Weighted clusters for the spin-1/2 Heisenberg model on the frustrated bilayer honeycomb lattice, J = (−0.8, 1, 0.4)

Spins 1/2 sit on the infinite frustrated bilayer honeycomb lattice. Its 2D cell has four sites (A1 to A4), and A4(−1,0) is A4 shifted by (−1,0) cells. Each cell's 14 bonds form three symmetry classes:
class 1, J₁ = −0.8: A1–A4, A1–A4(−1,0), A1–A4(0,−1), A2–A3, A2–A3(1,0), A2–A3(0,1) (in a layer, making separate nets)
class 2, J₂ = 1: A1–A3, A2–A4 (rungs, making dimers)
class 3, J₃ = 0.4: A1–A2, A1–A2(−1,0), A1–A2(0,−1), A3–A4, A3–A4(−1,0), A3–A4(0,−1) (diagonals between the layers, making separate nets)
H = Σ J Sᵢ·Sⱼ counts each bond once, with ħ = 1. Bound the ground-state energy per site, e.

Bounds are rounded outwards (lower ones down, upper ones up). Unless stated otherwise, gaps and percentages come from the printed numbers.

Let c₁, c₂, c₃ be the means of ⟨S·S⟩ over each class. Then e = −1.2 c₁ + 0.5 c₂ + 0.6 c₃. Adding angular momenta shows −c₁ ≥ −1/4 on a bond, c₂ + c₃ ≥ −1 on a two-arm star (A1, A2, A3) and c₂ + 2c₃ ≥ −5/4 on a three-arm star (A1, A2, A3, A2(−1,0)). Multiplying by 1.2, 0.4 and 0.1 and summing gives e ≥ −0.8250.

Any state bounds e from above. These repeat a unit along the given cell vectors, perhaps with commuting or disjoint gates on top, so that interval arithmetic can evaluate them on the infinite lattice.
optimized unit | repeated by | e ≤
four unentangled spins | (1,0) (0,1) | −0.575 + 10⁻⁶
four spins with 14 commuting gates exp(−iθSᶻSᶻ), one a bond, in local axes | (1,0) (0,1) | −0.6428
one 16-site cluster | (2,0) (0,2) | −0.6372
one 12-site cluster joined by three 4-site gates | (1,1) (1,−2) | −0.6515

For Anderson's cluster bound, spread one cell's total couplings, −4.8 for c₁, 2 for c₂ and 2.4 for c₃, over the matching terms in a cluster, to make an operator W. Averaged over its symmetry copies, ⟨W⟩ = 4e in the ground state, so e ≥ λ/4 for its lowest eigenvalue λ. The weights can be tuned, and other terms added with weights that cancel over equivalent places, since neither changes that average. These are six of 45 clusters tried with tuned weights, each the best trade-off of bound and simplicity in its size range, except III, picked as a weaker contrast:
I, A1 with four of its seven neighbours: A1, A3, A4, A4(−1,0), A4(0,−1)
II, a class-1 bond with six of its ten neighbours: A1, A4, A2, A3, A1(1,0), A1(0,1), A4(−1,0), A4(0,−1)
III, a class-2 bond with its six neighbours: A1, A3, A2, A4, A2(−1,0), A2(0,−1), A4(−1,0), A4(0,−1)
IV, a tetrahedron with six of its eight neighbours: A1, A2, A3, A4, A1(1,0), A1(0,1), A3(1,0), A3(0,1), A2(−1,0), A2(0,−1)
V, a class-2 bond with its six neighbours and four further sites: A1, A3, A2, A4, A2(−1,0), A2(0,−1), A4(−1,0), A4(0,−1), A1(1,−1), A1(−1,1), A1(−1,0), A1(0,−1)
VI, a class-1 bond with its ten neighbours and four further sites: A1, A4, A2, A3, A1(1,0), A1(0,1), A4(−1,0), A4(0,−1), A2(−1,0), A2(0,−1), A3(1,0), A3(0,1), A1(1,−1), A1(−1,1), A4(1,−1), A4(−1,1)

The table has certified lower bounds on e, with the number of free weights in brackets. The gap is from a row's best bound to the best trial state's energy, relative to that energy's magnitude, 0.6515.
cluster | sites | bonds by class | equal weights | tuned weights | added pair terms | added four-site terms | gap | seconds
I | 5 | 3+1+3 | −0.7289 | none free | none free | none free | 12% | <0.1
II | 8 | 6+2+6 | −0.7068 | −0.6981 (3) | −0.6963 (4) | −0.6963 (9) | 6.9% | 0.3
III | 8 | 6+4+6 | −0.7471 | −0.7243 (1) | none free | none free | 11% | 0.3
IV | 10 | 8+4+8 | −0.7193 | −0.6965 (10) | −0.6951 (18) | −0.6949 (176) | 6.7% | 1
V | 12 | 10+4+10 | −0.7050 | −0.6877 (12) | −0.6796 (27) | not run | 4.3% | 0.8
VI | 16 | 16+6+14 | −0.7010 | −0.6850 (9) | −0.6786 (24) | not run | 4.2% | 24
On VI, tuned weights close 32% of the gap from −0.7010 and added pair terms 13%.

Number the sites of V from 1 to 12. Each row's terms share its weight evenly.
for | terms | equal weight | mean in a ground state of that W | tuned weight
c₁ | 1–4 | −0.48 | 0.223 | 0.38
c₁ | 1–7, 1–8 | −0.96 | 0.228 | 0.14
c₁ | 2–3 | −0.48 | 0.222 | 0.15
c₁ | 2–5, 2–6 | −0.96 | 0.217 | −6.23
c₁ | 7–10, 8–9 | −0.96 | 0.242 | 0.38
c₁ | 7–11, 8–12 | −0.96 | 0.242 | 0.38
c₂ | 1–2 | 0.5 | −0.425 | 0.87
c₂ | 3–4 | 0.5 | −0.580 | 0.06
c₂ | 5–7, 6–8 | 1 | −0.445 | 1.07
c₃ | 1–3 | 0.24 | −0.313 | 0.1
c₃ | 1–5, 1–6 | 0.48 | −0.283 | −0.05
c₃ | 2–4 | 0.24 | −0.309 | 0.6
c₃ | 2–7, 2–8 | 0.48 | −0.304 | 0.19
c₃ | 5–10, 6–9 | 0.48 | −0.351 | 0.78
c₃ | 5–11, 6–12 | 0.48 | −0.351 | 0.78
Equal weights let c₂ be −0.580 on 3–4 but −0.425 on the equivalent 1–2. Tuning gives these two terms the weights 0.060 and 0.87, and both means become −0.452 in a mixture of the tuned W's lowest states. For total Sᶻ = 0, 1, 2, 3, 4, W's lowest levels are −2.7519, −2.7519, −2.7507, −2.7272, −2.0192, and no other sector goes below the least of them. With these rounded weights, interval Cholesky factorization proves W ≥ −2.7519, so e ≥ −0.6880. The table's −0.6877 comes from a separate certificate, with the weights tuned to seven decimals.

That optimum still tells apart operators that the lattice makes equivalent. Added terms equalize the sets (a), (b) and (c) in turn, each the best of up to four tried, using nine of the 15 further free weights.
set | added terms | mean just before its turn | weight
(a) | S·S on 1–9, 1–10 | 0.212 | −0.34
(a) | S·S on 1–11, 1–12 | 0.212 | −0.4
(a) | S·S on 3–5, 3–6 | 0.218 | −0.16
(a) | S·S on 4–7, 4–8 | 0.223 | 0.51
(a) | S·S on 5–6 | 0.210 | −0.57
(a) | S·S on 7–8 | 0.224 | 0.34
(a) | S·S on 9–12, 10–11 | 0.250 | 0.6
(a) | S·S on 11–12 | 0.241 | 0.02
(b) | S·S on 3–11, 3–12 | −0.281 | −0.16
(b) | S·S on 5–9, 6–10 | −0.238 | 0.16
(c) | S·S on 3–9, 3–10 | −0.297 | −0.16
(c) | S·S on 5–12, 6–11 | −0.244 | 0.16
The 15 earlier weights are now −0.71, 0.24, −0.41, −2.54, −0.7, −0.68, 0.95, −0.04, 1.09, 0.01, 0.57, 0.27, 0.62, 0.47, 0.46. With this rounding, W ≥ −2.7270, so e ≥ −0.6818, a gain of 0.0062. With unrounded weights, the three steps bring 70%, 12% and 19% of the gain (101% in all, owing to rounding). The table's −0.6796 comes from a separate certificate, with all 27 free weights tuned to seven decimals.

The best lower bound is the table's entry for VI with added pair terms, whose certificate isn't printed. So −0.6786 ≤ e ≤ −0.6515, which is 0.0765 to 0.1036 below the unentangled state's −0.575. Quantum Monte Carlo on 896 sites at temperature 1/40 gives an uncertified −0.6583 ± 0.0001, 75% of the way from the lower bound to the upper.
uncertified mean | optimum of cluster VI | best trial state | difference × coefficient in e
c₁ | 0.2299 | 0.2230 | 0.0083
c₂ | −0.4447 | −0.4308 | 0.0070
c₃ | −0.3006 | −0.2810 | 0.0118
The last column adds up to 0.0271, which is cluster VI's gap.

Retuning cluster V, without added terms, at other values of J₃ gives these bounds, beside its uncertified means:
J₃ | e ≥ | c₁ | c₂ | c₃
−0.2 | −0.4523 | 0.16 | −0.63 | −0.19
0 | −0.5188 | 0.20 | −0.56 | −0.25
0.2 | −0.5989 | 0.22 | −0.50 | −0.28
0.6 | −0.7822 | 0.24 | −0.42 | −0.32
0.8 | −0.8807 | 0.24 | −0.39 | −0.33
1.2 | −1.0862 | 0.23 | −0.35 | −0.35
Used as a trial state at another J₃, the original ground state has energy e + (1.5 c₃)(J₃ − 0.4), which can't be below that row's bound. Since e ≤ −0.6515, J₃ = 1.2 gives c₃ ≥ (−1.0862 + 0.6515)/1.2 ≥ −0.363 and J₃ = −0.2 gives c₃ ≤ (−0.4523 + 0.6515)/(−0.9) ≤ −0.221.